Sums of squares for a spin-½ chain with XIZ, ZIX and XX terms

Each site n ∈ ℤ has a spin ½, with Pauli matrices Xₙ, Yₙ, Zₙ, and

H = Σₙ [−XₙZₙ₊₂ − ZₙXₙ₊₂ + XₙXₙ₊₁].

Bound the ground-state energy per site, e, by writing H as a constant plus squares.

Bounds are rounded outwards (lower ones down, upper ones up). Gaps come from the printed numbers.

Term by term, e ≥ −3. Anticommuting terms do better, with a term shared among its translates where that helps: (−0.5X₁Z₃ − 0.5X₃Z₅)² = 0.5 and (−Z₁X₃ + X₁X₂)² = 2, so e ≥ −√0.5 − √2 ≥ −2.122.

A square A†A has a nonnegative mean, and a Pauli string's lies in [−1, 1]. Write ≃ for equality once summed over translates.
A = 10 − 2iY₁ + 4iY₃ + 2X₃X₄ − 11X₁Z₃ + 5Y₁Y₃ − 5X₃Z₅ has A†A = 295 + 40X₃X₄ − 16Z₃X₄ − 20X₄Z₅ − 88X₁X₃ − 220X₁Z₃ + 84Y₁Y₃ − 110Z₁X₃ − 44Z₁Z₃ − 100X₃Z₅ + 40Z₃Z₅ ≃ 295 + 40X₁X₂ − 20X₁Z₂ − 16Z₁X₂ − 88X₁X₃ − 320X₁Z₃ + 84Y₁Y₃ − 110Z₁X₃ − 4Z₁Z₃.
B = 8 − iY₃ + 4X₂X₃ + 3X₃X₄ − 2Y₁Y₃ − 5Z₃X₅ has B†B = 119 + 64X₂X₃ + 8X₂Z₃ + 48X₃X₄ + 6Z₃X₄ − 32Y₁Y₃ + 24X₂X₄ + 10X₃X₅ − 80Z₃X₅ ≃ 119 + 112X₁X₂ + 8X₁Z₂ + 6Z₁X₂ + 34X₁X₃ − 32Y₁Y₃ − 80Z₁X₃.
The summand of H is then ≃ 0.00303 A†A + 0.0078 B†B − 1.82205 + 0.0052 X₁X₂ − 0.0018 X₁Z₂ + 0.00168 Z₁X₂ + 0.00144 X₁X₃ − 0.0304 X₁Z₃ − 0.00492 Y₁Y₃ − 0.0427 Z₁X₃ + 0.01212 Z₁Z₃, so e ≥ −1.92231, after subtracting the sizes of the leftover strings.

A better choice:
C = 5 + iY₁ − iY₂ + 2X₂X₃ − X₁Z₃ + Y₁Y₃ − 3Z₁X₃ − 2Z₃X₅ has C†C = 46 − 2Y₁Y₂ − 12Z₁X₂ + 20X₂X₃ + 4Z₂X₃ − 6X₁X₃ − 16X₁Z₃ + 16Y₁Y₃ − 32Z₁X₃ + 2Z₁Z₃ − 20Z₃X₅ + 4X₁X₅ ≃ 46 + 20X₁X₂ − 2Y₁Y₂ − 8Z₁X₂ − 6X₁X₃ − 16X₁Z₃ + 16Y₁Y₃ − 52Z₁X₃ + 2Z₁Z₃ + 4X₁X₅.
D = 8 − 2iY₁ + 3iY₃ + 2X₃X₄ − 9X₁Z₃ + 3Y₁Y₃ − 5X₃Z₅ + Z₃X₅ has D†D = 197 + 32X₃X₄ − 12Z₃X₄ − 20X₄Z₅ − 54X₁X₃ − 144X₁Z₃ + 36Y₁Y₃ − 54Z₁X₃ − 36Z₁Z₃ + 6X₃X₅ − 80X₃Z₅ − 10Y₃Y₅ + 16Z₃X₅ + 30Z₃Z₅ − 18X₁X₅ ≃ 197 + 32X₁X₂ − 20X₁Z₂ − 12Z₁X₂ − 48X₁X₃ − 224X₁Z₃ + 26Y₁Y₃ − 38Z₁X₃ − 6Z₁Z₃ − 18X₁X₅.
E = 9 − 2iY₂ − iY₃ + 5X₂X₃ + 4X₃X₄ − X₁Z₃ − 3Y₁Y₃ − 5Z₃X₅ has E†E = 162 + 90X₂X₃ + 10X₂Z₃ + 4Y₂Y₃ + 20Z₂X₃ + 72X₃X₄ + 8Z₃X₄ + 2X₁X₃ − 18X₁Z₃ − 54Y₁Y₃ + 6Z₁X₃ + 40X₂X₄ + 10X₃X₅ − 90Z₃X₅ + 10X₁X₅ ≃ 162 + 162X₁X₂ + 10X₁Z₂ + 4Y₁Y₂ + 28Z₁X₂ + 52X₁X₃ − 18X₁Z₃ − 54Y₁Y₃ − 84Z₁X₃ + 10X₁X₅.
The summand of H is then ≃ 0.0098 C†C + 0.00342 D†D + 0.00429 E†E − 1.81952 − 0.00042 X₁X₂ + 0.0255 X₁Z₂ + 0.00244 Y₁Y₂ − 0.00068 Z₁X₂ − 0.00012 X₁X₃ + 0.0001 X₁Z₃ − 0.01406 Y₁Y₃ − 0.00008 Z₁X₃ + 0.00092 Z₁Z₃ − 0.02054 X₁X₅, so e ≥ −1.88438, after subtracting the sizes of the leftover strings.

Matrix-product states of bond dimension χ give e ≤ −1.670 (χ = 2) and −1.721 (χ = 4 to 32). From its unrounded means, the best has ⟨C†C⟩ = 2.35, ⟨D†D⟩ = 13 and ⟨E†E⟩ = 13. With their weights these contribute 0.023 + 0.044 + 0.056 = 0.123 to its excess of about 0.163 over −1.88438, and the leftover strings the rest. The best product state found has −1.618, which puts the correlation energy at about 0.103. Gaps to −1.721 below are fractions of that.

A semidefinite program finds the best squares built from all strings, of limited length, in a window of sites, with leftover terms of H bounded by their size:

most factors | most sites spanned | window | strings | e ≥ | gap | time
1 | 1 | 4 | 13 | −2.581 | 835% | 0.02 s
1 | 1 | 12 | 37 | −2.581 | 835% | 0.03 s
2 | 2 | 4 | 40 | −2.136 | 403% | 0.03 s
2 | 2 | 10 | 112 | −2.091 | 359% | 0.2 s
2 | 3 | 6 | 100 | −1.781 | 58% | 0.1 s
3 | 3 | 4 | 112 | −2.136 | 403% | 0.08 s
3 | 3 | 6 | 208 | −1.757 | 35% | 0.7 s
2 | 3 | 10 | 184 | −1.757 | 35% | 1 s
3 | 3 | 8 | 304 | −1.743 | 21% | 4 s
3 | 4 | 6 | 397 | −1.743 | 21% | 3 s

So −1.743 ≤ e ≤ −1.721. The lower bound comes from the row (3, 3, 8), by a separate certificate that is not printed.

uncertified mean | best row's optimum | trial state
XₙZₙ₊₂ | 0.579 | 0.546
ZₙXₙ₊₂ | 0.579 | 0.546
XₙXₙ₊₁ | −0.585 | −0.629
XₙZₙ₊₁ | −0.383 | −0.401
YₙYₙ₊₁ | −0.058 | −0.050
ZₙXₙ₊₁ | −0.383 | −0.401
XₙXₙ₊₂ | 0.499 | 0.561
YₙYₙ₊₂ | 0.262 | 0.208
ZₙZₙ₊₂ | 0.117 | 0.160